42 electrons in a two-dimensional parabolic dot

N = 42 electrons have H = Σ½(pᵢ² + rᵢ²) + ΣV(rᵢⱼ) on ℝ², in oscillator units, with V = 4/r for each of 861 pair distances r. The ratio of the oscillator length to the effective Bohr radius is thus 4. E is the ground-state energy.

Bounds are rounded outwards (lower ones down, upper ones up). Gaps come from the printed numbers.

Filling shells gives 2 × 1 + 4 × 2 + 6 × 3 + 8 × 4 + 10 × 5 + 12 × 6 = 182 for V = 0, of which 181 is internal. Keeping fractions x of the internal kinetic energy and y of the trap leaves 181√(xy).

Tangent: convexity in r² gives 1/r ≥ 3/(2 × 5.65) − r²/(2 × 5.65³). Over 861 pairs that uses 42 × 4/5.65³ = 0.93146 of the trap, so E ≥ 1 + 181√0.06854 + 5166/5.65, at least 962.72.

Pairs: give them 0.5 of the kinetic energy and 0.96 of the trap, as 1p²/42 + 0.96r²/84 + 4/r each. Its levels are certified to be at least 1.1012 if even and 1.1019 if odd, and the Young diagram [2²¹] allows the most even pairs, (861 − 399)/2 = 231. So E ≥ 1 + 181√(0.5 × 0.04) + 231 × 1.1012 + 630 × 1.1019 ≥ 975.17. Giving them everything, as Hall and Post do, yields 973.64.

Onsager: centre a countercharge 42 on the centre of mass, ρ = 0, with surface density ∝ √(7.5² − ρ²). In the plane its potential is at least 31.5π(1 − ρ²/112.5)/7.5, and its self-energy is 529.2π/7.5. Spreading each electron on a sphere of radius 7.5/√126 costs at most √126/7.5. As field energy is positive, ΣV + 0.93829 × ½Σρᵢ² ≥ 4 × (332.506 − 62.860) up to rounding, so E ≥ 1 + 181√0.06171 + 1078.584, at least 1124.54.

From above, take the closed-shell determinant at internal frequency Ω. By relative quanta q, with 1/r in units of √(πΩ/2):
q | pairs | ⟨1/r⟩ | product
0 | 12495/256 | 1 | 48.8086
1 | 25011/128 | 1/2 | 97.6992
2 | 18081/256 | 1/2 | 35.3145
3 | 6363/32 | 3/8 | 74.5664
4 | 7455/128 | 3/8 | 21.8408
5 | 9009/64 | 5/16 | 43.9893
6 | 4557/128 | 5/16 | 11.1255
7 | 2331/32 | 35/128 | 19.9182
8 | 3843/256 | 35/128 | 4.1048
9 | 2835/128 | 63/256 | 5.4506
10 | 693/256 | 63/256 | 0.6662
The sum is 363.4841, so the energy is 1 + 90.5(Ω + 1/Ω) + 1822.2390√Ω, and Ω = 0.21 gives E ≤ 1286.02.

Relative to the shift 1286.02 − 182, the gaps are 29% for the tangent, 28% for pairs and 15% for Onsager, so 1124.54 ≤ E ≤ 1286.02.

For other N:
N | free | tangent point | tangent bound | radius | Onsager | Ω | upper
21 | 65 | 4.55 | 298.97 | 6 | 324.02 | 0.24 | 394.15
41 | 176 | 5.6 | 924.57 | 7.45 | 1077.59 | 0.21 | 1234.69
43 | 189 | 5.7 | 1001.70 | 7.55 | 1172.53 | 0.21 | 1338.85
84 | 516 | 7.1 | 3074.33 | 9.4 | 3789.78 | 0.18 | 4160.64